Ground-state bootstrap of a triangle of double wells with a tail

On the whole of ℝ⁴, with ħ = 1, H = ½(p_x² + p_y² + p_z² + p_w²) + V and
  V = −(x² + y² + z² + w²) + (x⁴ + y⁴ + z⁴ + w⁴) + 0.5[(x − y)² + (x − z)² + (y − z)² + (z − w)²].
Bound the ground energy E₀ on both sides.

Bounds, including derived ones, are rounded outwards (lower ones down, upper ones up). Widths, growth factors and percentages come from the printed numbers, and keep two significant digits.

Expanded, V = x⁴ + y⁴ + z⁴ + w⁴ − xy − xz − yz + 0.5z² − zw − 0.5w². The ground state is invariant under (x, y, z, w) → (−x, −y, −z, −w) and (x, y) → (y, x). The partial derivatives of V are
  V_x = 4x³ − y − z
  V_y = 4y³ − x − z
  V_z = 4z³ − x − y + z − w
  V_w = 4w³ − z − w
Stationarity, ⟨[H, O]⟩ = 0, gives
  O = xp_x: ⟨p_x²⟩ = 4⟨x⁴⟩ − ⟨xy⟩ − ⟨xz⟩
  O = zp_z: ⟨p_z²⟩ = 4⟨z⁴⟩ − ⟨xz⟩ − ⟨yz⟩ + ⟨z²⟩ − ⟨zw⟩
  O = wp_w: ⟨p_w²⟩ = 4⟨w⁴⟩ − ⟨zw⟩ − ⟨w²⟩
  O = xp_z − zp_x: −4⟨x³z⟩ + 4⟨xz³⟩ − ⟨x²⟩ − ⟨xy⟩ + ⟨xz⟩ − ⟨xw⟩ + ⟨yz⟩ + ⟨z²⟩ = 0
  O = xp_w − wp_x: −4⟨x³w⟩ + 4⟨xw³⟩ − ⟨xz⟩ − ⟨xw⟩ + ⟨yw⟩ + ⟨zw⟩ = 0
  O = yp_z − zp_y: −4⟨y³z⟩ + 4⟨yz³⟩ − ⟨xy⟩ + ⟨xz⟩ − ⟨y²⟩ + ⟨yz⟩ − ⟨yw⟩ + ⟨z²⟩ = 0
So E₀ = ⟨ε⟩, with ε = 3x⁴ + 3y⁴ + 3z⁴ + 3w⁴ − 2xy − 2xz − 2yz + z² − 2zw − w².

Every state has ⟨O†O⟩ ≥ 0, and the ground state also has ⟨O†[H, O]⟩ ≥ 0, as O cannot lower its energy. For O = ∂_x + W, with a polynomial W, these are ⟨P⟩ ≥ 0 and ⟨N⟩ ≥ 0, where
  P = xV_x + W² − W_x, N = ½V_xx − 2WV_x + 0.5|∇W|², and likewise in the other variables.

From below:
  O = ∂_x + 1.3x − 0.4y − 0.4z − 0.1w: P₁ = 4x⁴ + 1.69x² − 2.04xy − 2.04xz − 0.26xw + 0.16y² + 0.32yz + 0.08yw + 0.16z² + 0.08zw + 0.01w² − 1.3
  O = ∂_y − 0.4x + 1.3y − 0.4z − 0.1w: P₂ = 4y⁴ + 0.16x² − 2.04xy + 0.32xz + 0.08xw + 1.69y² − 2.04yz − 0.26yw + 0.16z² + 0.08zw + 0.01w² − 1.3
  O = ∂_z − 0.4x − 0.4y + 1.6z − 0.4w: P₃ = 4z⁴ + 0.16x² + 0.32xy − 2.28xz + 0.32xw + 0.16y² − 2.28yz + 0.32yw + 3.56z² − 2.28zw + 0.16w² − 1.6
  O = ∂_w − 0.1x − 0.1y − 0.4z + 1.1w: P₄ = 4w⁴ + 0.01x² + 0.02xy + 0.08xz − 0.22xw + 0.01y² + 0.08yz − 0.22yw + 0.16z² − 1.88zw + 0.21w² − 1.1
  ε − 0.5P₁ − 0.5P₂ − 0.5P₃ − 0.5P₄ = x⁴ + y⁴ + z⁴ + w⁴ − 1.01x² − 0.13xy − 0.04xz + 0.04xw − 1.01y² − 0.04yz + 0.04yw − 1.02z² − 1.195w² + 2.65
This is 1.33 plus a sum of squares, whose exact Gram matrix has size 10.
Hence E₀ ≥ 1.33.

From above:
  O = ∂_x + 2.8x − 0.1y − 0.1z: N₅ = −22.4x⁴ + 0.8x³y + 0.8x³z + 6x² + 5.6xy + 5.6xz − 0.2y² − 0.4yz − 0.2z² + 3.93
  O = ∂_y − 0.1x + 2.8y − 0.1z: N₆ = 0.8xy³ − 22.4y⁴ + 0.8y³z − 0.2x² + 5.6xy − 0.4xz + 6y² + 5.6yz − 0.2z² + 3.93
  O = ∂_z − 0.1x − 0.1y + 2.8z − 0.1w: N₇ = 0.8xz³ + 0.8yz³ − 22.4z⁴ + 0.8z³w − 0.2x² − 0.4xy + 5.8xz − 0.4xw − 0.2y² + 5.8yz − 0.4yw + 0.4z² + 5.8zw − 0.2w² + 4.435
  O = ∂_w − 0.1z + 2.8w: N₈ = 0.8zw³ − 22.4w⁴ − 0.2z² + 5.4zw + 11.6w² + 3.425
  −ε − 0.17N₅ − 0.17N₆ − 0.17N₇ − 0.17N₈ = 0.808x⁴ − 0.136x³y − 0.136x³z − 0.136xy³ − 0.136xz³ + 0.808y⁴ − 0.136y³z − 0.136yz³ + 0.808z⁴ − 0.136z³w − 0.136zw³ + 0.808w⁴ − 0.952x² + 0.164xy + 0.13xz + 0.068xw − 0.952y² + 0.13yz + 0.068yw − 0.966z² + 0.096zw − 0.938w² − 2.6724
This is −3.96 plus a sum of squares, whose exact Gram matrix has size 11.
Hence E₀ ≤ 3.96.

Give weight 1 to x, y, z and w and weight 2 to each momentum. Both conditions, for all O up to a total weight, and stationarity, for products of two such O, form a semidefinite program in the moments. Its least and greatest ⟨H⟩ bound E₀, and its duals are checked exactly. The width between the bounds is relative to the zero-point energy, E₀ − min V ≈ 3.55.

constraints | free moments | lower | upper | width | seconds
⟨V⟩ with position moments only | 29 | −1.0001 | none | — | 0.04
weight 2, without ⟨O†[H, O]⟩ ≥ 0 | 26 | 1.48 | none | — | 0.05
weight 2 (19 operators) | 26 | 1.48 | 3.81 | 0.66 | 0.08
weight 3 (55 operators) | 88 | 2.533 | 2.70 | 0.047 | 0.9
weight 4 (140 operators) | 228 | 2.546032 | 2.5496 | 0.0010 | 18

Trial states give E₀ ≤ 2.66 (Hartree product) and E₀ ≤ 2.546124 (15 oscillator states a variable). The bootstrap's upper bound passes the first at weight 4.

With constraints left out at weight 3, each bound's distance from the opposite end of the best interval, [2.546032, 2.546124], grows by the factor in brackets:

restriction | lower | upper
momenta appear in no product | 2.520 (×2.0) | 3.65 (×7.2)
no O above weight 2 mixes three variables | 2.532 (×1.1) | 2.70 (×1.0)
⟨O†O⟩ only without momenta | 0.42 (×160) | 3.68 (×7.4)
no O of weight 3 acts on z | 2.33 (×16) | 2.96 (×2.7)
no O of weight 3 acts on w | 2.24 (×23) | 2.99 (×2.9)

The same constraints bound other means. The further columns are uncertified.

mean of | certified at weight 3 | a loose optimum at weight 2, without ⟨O†[H, O]⟩ ≥ 0 | Hartree product state
x² | [0.291, 0.333] | 0.55 | 0.29
z² | [0.270, 0.309] | 0.51 | 0.26
w² | [0.313, 0.363] | 0.58 | 0.33
xy | [0.049, 0.096] | 0.27 | 0 within 10⁻⁴
zw | [0.038, 0.088] | 0.23 | 0 within 10⁻⁴
yw | [−0.004, 0.054] | 0.16 | 0 within 10⁻⁴
x⁴ | [0.250, 0.284] | 0.30 | 0.22
p_x² | [0.891, 0.957] | 0.67 | 0.89

The covariance of x and y is in [0.049, 0.096], so they are correlated. The variance of w is at least 0.313, so the dipole sum rule makes its polarizability at least 4 × 0.313² ≥ 0.391. A Gaussian with variances 0.28, 0.28, 0.25 and 0.31 gives E₀ ≤ 2.713, above the best upper bound by 4.7% of the zero-point energy.